H at 0.8 bohr from a hard wall: a lower bound from the local energy, built term by term

An electron is kept in z > 0 by a hard wall, and is at distance b from a nucleus B of charge 1, fixed on the z axis at z = 0.8. Its distance from B's mirror image A is a. E is the ground-state energy. In atomic units
  H = −∇²/2 + V, with V = −1/b.
A large variational calculation gives E ≈ −0.253317 (computed), and the continuum starts at 0. The task is to prove a lower bound without a basis set.

Use the prolate spheroidal coordinates λ = 5(a + b)/8 and μ = 5(a − b)/8, and let p = λ² − μ², so that λ ≥ 1, 0 ≤ μ ≤ 1 and V = −5λ/(4p) − 5μ/(4p). The lowest state is unique and has no nodes, so it is a function of λ and μ. With Δ = ∇²,
  |∇λ|² = 25(λ² − 1)/(16p), |∇μ|² = 25(1 − μ²)/(16p), ∇λ·∇μ = 0, Δλ = 25λ/(8p), Δμ = −25μ/(8p).

The local energy of φ = exp(−S) is
  W = Hφ/φ = V + ΔS/2 − |∇S|²/2.
For any state ψ of this form, integration by parts gives ⟨ψ|H − W|ψ⟩ = ∫|∇ψ − ψ∇φ/φ|²/2 ≥ 0, so E ≥ inf W (Barta's inequality). Here S must be finite inside the region. It may have cusps, but no kink across a surface, which would add a delta function to W. W is concave in the coefficients of S, so optimizing them is a convex problem with one constraint for each configuration, and only a few constraints are active. Adding a multiple of f to S changes W at the rate Δf/2 − ∇S·∇f. It can raise the best bound by at most its coefficient times the sum of these rates, weighted by the active constraints' Lagrange multipliers. Limits are for ε → 0⁺. Where W diverges, the constraint is that its leading coefficient is not negative, and the rates are those of that coefficient. The rates use the printed coefficients. Multipliers and optimized values are only computed. The multipliers add up to 1, apart from those where W diverges, and negligible ones are left out. “Proved” means that W ≥ the bound, with its denominators cleared, was verified rigorously for all configurations by Bernstein subdivision. Proved bounds are rounded down, and the gaps and their percentages come from the bounds and E as printed.

Start with S = αλ + βμ + γ ln(λμ), for which
  W = −25γ(λ² − 1)/(32λ²p) − 25γ(1 − μ²)/(32μ²p) + 5(5α − 4)λ/(16p) − 5(5β + 4)μ/(16p) − 25(γ/λ + α)²(λ² − 1)/(32p) − 25(1 − μ²)(γ/μ + β)²/(32p).
With γ = −0.03, β = −0.8 and α = 0.802, E ≥ −0.51 is proved, which leaves a gap of 0.26 to the computed E.
At the optimum, the active constraints are:
  (1) λ = 1/ε + 1, μ = 1 (far away, on the axis): W → −25α²/32, multiplier 0.65
  (2) λ = 1, μ = 0.58 (between A and B, 0.34 from B): multiplier 0.35
Constraint (1) lies on λ = 1/ε + 1, where
  W → −25α²/32.

Each new term comes from a scan of simple ones, with constants sized from the variational wave function. Every candidate in turn is added, with all the coefficients roughly optimized, and one is picked by how much of the gap it closes, with a penalty for a long Δf. The other candidates shown are sampled afterwards, favouring those that gain, but leaving out any that beat it or nearly tie. Pairs of the candidates shown are tried too, though some may be skipped. A pair is kept only if it looks clearly better than those tried that include the term picked and have no tiny coefficient. The search also tries dropping a term that it added earlier, or changing any constant in it. These tries are reported only when they are adopted.

Round 1. About 45 candidates are tried for a term δf, including these:
  f = ln(1 + λ + μ), Δf = (50(λ − μ)/(1 + λ + μ) + 25(μ² − λ²)/(1 + λ + μ)²)/(16p).
  f = λ/(1 + λ), Δf = 25/(8(1 + λ)²(λ² − μ²)).
  f = μ²/(10 + λ), Δf = (50(1 − 3μ²)/(10 + λ) − 50λμ²/(10 + λ)² + 50μ²(λ² − 1)/(10 + λ)³)/(16p).
  f = 1/λ, Δf = −25/(8λ³p).
  f = μ⁵, Δf = 125(2μ³ − 3μ⁵)/(8p).
  f = μ/λ, Δf = −25(μ/λ³ + μ/λ)/(8p).
  f = λμ², Δf = 25(λ − 2λμ²)/(8p).
With all the coefficients optimized again:
  f | rates at (1), (2) | weighted sum | best δ | bound
  ln(1 + λ + μ) | 0, 0.78 | 0.27 | 1.4 | −0.400
  λ/(1 + λ) | 0, 0.59 | 0.21 | 2.5 | −0.279
  μ²/(10 + λ) | 0, 0.13 | 0.046 | 1.8 | −0.456
  1/λ | 0, −2.4 | −0.84 | −0.83 | −0.336
  μ⁵ | 0, 3.0 | 1.1 | 0.012 | −0.492
  μ/λ | 0, −1.4 | −0.49 | −0.40 | −0.413
  λμ² | −1.25, 2.31 | −0.004 | no gain (meaning under about 1% of what is left to gain)
Keep λ/(1 + λ), so that S = αλ + βμ + γ ln(λμ) + δλ/(1 + λ).
With δ = 2.5, γ = −0.85, β = −0.378 and α = 0.598, E ≥ −0.28 is proved, which leaves a gap of 0.027.
At the optimum, the active constraints are:
  (1) λ = 2.08, μ = 0.43 (1.3 from B): multiplier 0.4
  (2) λ = 2.08, μ = 1 (on the axis, 0.86 from B): multiplier 0.34
  (3) λ = 1/ε + 1, μ = 1 (far away, on the axis): W → −25α²/32, multiplier 0.26
  (4) λ = 1 + ε, μ = 1 (at B): εW → 25α/32 − 25β/32 + 25δ/128 − 5/4, multiplier 0.083
Constraint (2) lies on μ = 1, where
  W = −25γ/(32λ²) + 25δλ/(16(1 + λ)(λ² − 1)) − 25δ/(16(1 + λ)²) − 25δλ²/(16(1 + λ)²(λ² − 1)) + 25δλ/(16(1 + λ)³) − 5(5β + 4)/(16(λ² − 1)) + 5(5α − 4)λ/(16(λ² − 1)) − 25(γ/λ + α + δ/(1 + λ) − δλ/(1 + λ)²)²/32.

Round 2. About 40 candidates are tried for a term ηf, including these:
  f = ln(20 + λ² − μ²), Δf = (100(λ² − μ² − λ⁴ + μ⁴)/(20 + λ² − μ²)² − 50(2 − 3λ² − 3μ²)/(20 + λ² − μ²))/(16p).
  f = μ/λ.
  f = 1/(2 − μ), Δf = (50(1 − μ²)/(2 − μ)³ − 50μ/(2 − μ)²)/(16p).
  f = μ², Δf = 25(1 − 3μ²)/(8p).
  f = λ/(10 + λ), Δf = (50λ/(10 + λ) + 50(1 − 2λ²)/(10 + λ)² + 50(λ³ − λ)/(10 + λ)³)/(16p).
  f = μ⁵.
  f = λμ².
With all the coefficients optimized again:
  f | rates at (1), (2), (3), (4) | weighted sum | best η | bound
  ln(20 + λ² − μ²) | 0.038, 0.13, 0, 0.16 | 0.073 | 1.1 | −0.2646
  μ/λ | 0.31, −0.11, 0, −1.6 | −0.046 | no gain
  1/(2 − μ) | 0.31, −0.47, 0, −0.78 | −0.10 | −0.089 | −0.2733
  μ² | 0.79, −0.94, 0, −1.6 | −0.14 | −0.069 | −0.2716
  λ/(10 + λ) | 0.0077, 0.0096, 0, 0.065 | 0.012 | 0.75 | −0.2738
  μ⁵ | 0.34, −2.3, 0, −3.9 | −0.97 | −0.0082 | −0.2739
  λμ² | 1.7, −1.7, −0.93, −0.78 | −0.20 | no gain
Keep ln(20 + λ² − μ²), so that S = αλ + βμ + γ ln(λμ) + δλ/(1 + λ) + η ln(20 + λ² − μ²).
With η = 1, δ = 3.35, γ = −0.93, β = −0.226 and α = 0.355, E ≥ −0.2649 is proved, which leaves a gap of 0.012.
At the optimum, the active constraints are:
  (1) λ = 4, μ = 1 (on the axis, 2.4 from B): multiplier 0.64
  (2) λ = 1.9, μ = 0.978 (0.74 from B): multiplier 0.25
  (3) λ = 1.6, μ = 0.4 (0.96 from B): multiplier 0.07
  (4) λ = 1, μ = 0.4 (between A and B, 0.48 from B): multiplier 0.04
Constraint (4) lies on λ = 1, where
  W = −25γ/(32μ²) + 5(20α + 5δ − 16)/(64(1 − μ²)) − 5(5β + 4)μ/(16(1 − μ²)) + 25η/(8(1 − μ²)(21 − μ²)) + 25ημ²/(8(1 − μ²)(21 − μ²)) − 25η/(16(21 − μ²)) − 25ημ²/(8(21 − μ²)²) − 25(γ/μ + β − 2ημ/(21 − μ²))²/32.

Round 3. About 40 candidates are tried for a term ζf, including these:
  f = 1/λ.
  f = ln(2 − μ), Δf = (50μ/(2 − μ) − 25(1 − μ²)/(2 − μ)²)/(16p).
  f = ln(1.5 + μ), Δf = (25(μ² − 1)/(1.5 + μ)² − 50μ/(1.5 + μ))/(16p).
Two more from the sample are left out, because their weighted sums of rates are unreliable.
With all the coefficients optimized again:
  f | rates at (1), (2), (3), (4) | weighted sum | best ζ | bound
  1/λ | 0.046, 0.098, 0.0046, −1.9 | −0.022 | −0.064 | −0.2642
  ln(2 − μ) | 0.10, 0.52, −0.83, −2.4 | 0.040 | 0.15 | −0.2609
  ln(1.5 + μ) | −0.042, −0.22, 0.53, 1.5 | 0.015 | 0.74 | −0.2590
Keep ln(1.5 + μ), so that S = αλ + βμ + γ ln(λμ) + δλ/(1 + λ) + η ln(20 + λ² − μ²) + ζ ln(1.5 + μ).
With ζ = 0.7, η = 0.5, δ = 3.186, γ = −0.994, β = −0.504 and α = 0.496, E ≥ −0.2594 is proved, which leaves a gap of 0.0061.
At the optimum, the active constraints are:
  (1) λ = 2.47, μ = 0.83 (1.3 from B): multiplier 0.532
  (2) λ = 3.8, μ = 1 (on the axis, 2.2 from B): multiplier 0.42
  (3) λ = 1, μ = 0.63 (between A and B, 0.30 from B): multiplier 0.04
  (4) λ = 1, μ = 0.19 (between A and B, 0.65 from B): multiplier 0.008

Round 4. About 35 candidates are tried for a term κf, including these:
  f = μ⁴/λ², Δf = 75(2μ²/λ² − μ⁴/λ⁴ − 3μ⁴/λ²)/(8p).
  f = 1/λ², Δf = 25(1/λ² − 3/λ⁴)/(8p).
  f = ln(1 + λ + μ).
  f = ln(1 + λ), Δf = 25/(16(λ² − μ²)).
With all the coefficients optimized again:
  f | rates at (1), (2), (3), (4) | weighted sum | best κ | bound
  μ⁴/λ² | 0.073, 0.0019, 4.1, 0.55 | 0.21 | 0.0027 | −0.2586
  1/λ² | 0.11, 0.034, −5.2, −3.2 | −0.16 | −0.029 | −0.2560
  ln(1 + λ + μ) | −0.058, −0.098, 1.3, 4.2 | 0.014 | 0.014 | −0.2589
  ln(1 + λ) | −0.049, −0.10, 1.3, 0.81 | −0.0096 | −0.17 | −0.2580
Keep 1/λ², so that S = αλ + βμ + γ ln(λμ) + δλ/(1 + λ) + η ln(20 + λ² − μ²) + ζ ln(1.5 + μ) + κ/λ².
With κ = −0.03, ζ = 0.77, η = 0.27, δ = 2.76, γ = −0.994, β = −0.5488 and α = 0.563, E ≥ −0.2561 is proved, which leaves a gap of 0.0028.

In all, S = 0.563λ − 0.5488μ − 0.994 ln(λμ) + 2.76λ/(1 + λ) + 0.27 ln(20 + λ² − μ²) + 0.77 ln(1.5 + μ) − 0.03/λ²
gives E ≥ −0.2561. The gap is 1.1% of the first one, and 1.1% of the binding energy. Optimized, all the terms give −0.2560, and leaving out one that was added earlier would give:
  without λ/(1 + λ): −0.360
  without ln(20 + λ² − μ²): −0.2708
  without ln(1.5 + μ): −0.2640